Bose–Hubbard model on the rectangular lattice at filling 1

Each site of the infinite rectangular lattice holds any number of bosons, n = b†b. A site has 2 horizontal bonds and 2 vertical bonds.
H = −Σ_horizontal K_ij − 2 Σ_vertical K_ij + Σ u_i, with K_ij = b_i†b_j + h.c. and u = 15n(n − 1).
Bound e, the lowest energy per site at mean density ⟨n⟩ = 1.

Bounds and percentage ranges are rounded outwards (lower ends down, upper ends up). Gaps and other percentages come from the printed numbers.

Anderson's bound writes H as a sum of overlapping cluster Hamiltonians h, each at least its lowest level. A chemical potential handles the density: replacing u by v = u − 2n shifts e by −2. Each h conserves N = Σ n, so small N can be diagonalized (levels at or near the minimum are rounded down, to certified floors). For the tail of large N, h is bounded by a sum of one-site floors, since ±K_ij ≤ n_i + n_j.
A horizontal bond has h = −K₁₂ + (1/6)(v₁ + v₂). On |1, 1⟩, |2, 0⟩ (symmetrized) it is [−2/3, −2; −2, 13/3]. For N = 0…2 the lowest levels are 0, −1.333, −1.3683. For whole n the floor is 2.5n² − (23/6)n ≥ 3n − 13/3 on each end, so h ≥ 3N − 26/3, which is at least 0.3333 from N = 3 on.
A vertical bond has 2 times the h of a horizontal bond.
So e ≥ 2 − 1.3683 − 2.7366 ≥ −2.105.

For the star of bonds around a site, let h be 0.73u − 9.03n at the centre, plus the mean of 0.06u + 0.01n − K over its 2 horizontal neighbours, plus the mean of 0.21u − 1.75n − 2K over its 2 vertical neighbours. For N = 0…10 the lowest levels are 0, −9.32, −10.667, −11.582, −11.766, −11.7699, −11.182, −10.326, −9.082, −7.517, −5.66. For whole n the floor is 10.95n² − 22.98n ≥ 2n − 14.03 on the centre, 0.45n² − 0.945n ≥ 2n − 4.785 on each of 2 tips and 1.575n² − 3.45n ≥ 2n − 4.6 on each of 2 tips, so h ≥ 2N − 32.8, which is at least −10.8 from N = 11 on. The stars add up to H with u replaced by u − 10.77n, so e ≥ 10.77 − 11.7699 ≥ −1.000.

Trial states bound e from above. The best Gutzwiller product of one-site states that was found has probabilities P(0), P(1), … ≈ 0.041, 0.919, 0.040, <0.001, … with |⟨b⟩| = 0.47. From its unrounded amplitudes, on-site energy 1.2222 and hopping −1.3231 give e ≤ −0.100. Products of clusters of 2 sites, holding 1/2 of the vertical bonds, give −0.287. Those of 4 sites, holding 3/4 of the vertical bonds, give −0.400. A pair gas starts from n = 1 everywhere, with energy 0. Exciting a bond to (|2, 0⟩ + |0, 2⟩)/√2 costs Δ = 30, with matrix element τ = 2 and 4 on horizontal and vertical bonds. Let ψ be the square root of a distribution that excites disjoint bonds with weight y² each, y = 0.062 and 0.13. As ψ ≥ 0 and no off-diagonal element of H is positive, other hops can be dropped, and a bond that is excited with probability w adds at most w(Δ − 2τ/y). The monomer–dimer recursion gives w ≥ 0.003563 and 0.01586. With 1 and 1 bonds per site that adds at most −0.623, so e ≤ −0.623.

In the table, a cluster's bonds first have equal weights within a class, each with its share of its ends. Then each u, n and bond gets its own weight. The chemical potential is optimized for every entry. Sectors up to the listed N are certified one by one, on symmetric states, which hold the lowest level by Perron–Frobenius. A double star is a bond and every bond that touches it. 'With all neighbours' adds every adjacent site, and all bonds among them. An asterisk means that the tail's floor is reached, so a higher N could do better. Gaps from the reweighted bounds to −0.623 are relative to T = 1.21, the size of the retained hopping energy in the pair gas.
clusters | sites | N ≤ | states in the largest sector | e ≥ (equal) | e ≥ (reweighted) | gap | seconds
bonds | 2, 2 | 24 | 13 | −2.105 | −2.105 | 122% | 0.3
4-rings | 4 | 8 | 45 | −1.361 | −1.361 | 61% | 0.07
stars | 5 | 9 | 245 | −1.117 | −1.000* | 31% | 0.3
two 4-rings on one bond | 6, 6 | 11 | 1120 | −1.153 | −0.992 | 30% | 0.9
double stars | 8, 8 | 17 | 58773 | −1.037 | −0.867* | 20% | 120
bonds with all neighbours | 8, 8 | 17 | 88605 | −1.038 | −0.862 | 20% | 150

Once averaged over the lattice's symmetries, a state has the same ⟨n⟩, ⟨u⟩ and ⟨K⟩ throughout each class, and reweighting exploits that. The optimum of the equally weighted bonds with all neighbours has these uncertified averages:
part | averages | its best share of the class's u or K
α: 2 sites of degree 4 | ⟨n⟩ = 1.00, ⟨u⟩ = 1.37 | 0.02
β: 2 sites of degree 1 | ⟨n⟩ = 1.00, ⟨u⟩ = 0.39 | <0.01
γ: 4 sites of degree 2 | ⟨n⟩ = 1.00, ⟨u⟩ = 1.01 | <0.01
1 horizontal bond α–α | ⟨K⟩ = 0.46 | 0.01
2 horizontal bonds α–β | ⟨K⟩ = 0.56 | 0.01
4 vertical bonds α–γ | ⟨K⟩ = 0.78 | 0.02
2 horizontal bonds γ–γ | ⟨K⟩ = 0.63 | <0.01
δ: 2 sites of degree 4 | ⟨n⟩ = 1.00, ⟨u⟩ = 1.25 | 0.80
ε: 4 sites of degree 2 | ⟨n⟩ = 1.00, ⟨u⟩ = 1.17 | 0.10
ζ: 2 sites of degree 1 | ⟨n⟩ = 1.00, ⟨u⟩ = 0.75 | 0.08
1 vertical bond δ–δ | ⟨K⟩ = 0.65 | 0.48
4 horizontal bonds δ–ε | ⟨K⟩ = 0.49 | 0.98
2 vertical bonds δ–ζ | ⟨K⟩ = 0.81 | 0.46
2 vertical bonds ε–ε | ⟨K⟩ = 0.98 | 0.04
After reweighting, ⟨u⟩ = 0.63 to 1.17 on sites, ⟨K⟩ = 0.57 on horizontal bonds and ⟨K⟩ = 0.73 on vertical bonds. Leaving the weights of n, of u or of the bonds unoptimized gives −0.958, −1.016 or −0.993. With all weights free, also making equivalent sites agree on every P(n) up to n = 4 gives −0.861. Thus −0.861 ≤ e ≤ −0.623, and the Gutzwiller bound is too high by 43% to 63% of T.

With the hopping scaled by s, using reweighted two 4-rings on one bond:
s | e ≥ | Gutzwiller e ≤ | its largest |⟨b⟩|
1/4 | −0.052 | 0.000 | 0
1/2 | −0.219 | 0.000 | 0
3/4 | −0.523 | 0.000 | 0
5/4 | −1.645 | −0.620 | 0.67
3/2 | −2.473 | −1.401 | 0.76
2 | −4.523 | −3.381 | 0.85
As e is concave in s, the true hopping energy at s = 1 is at least (−2.473 + 0.623)/0.5 = −3.7 and at most (−0.623 + 0.219)/0.5 = −0.808.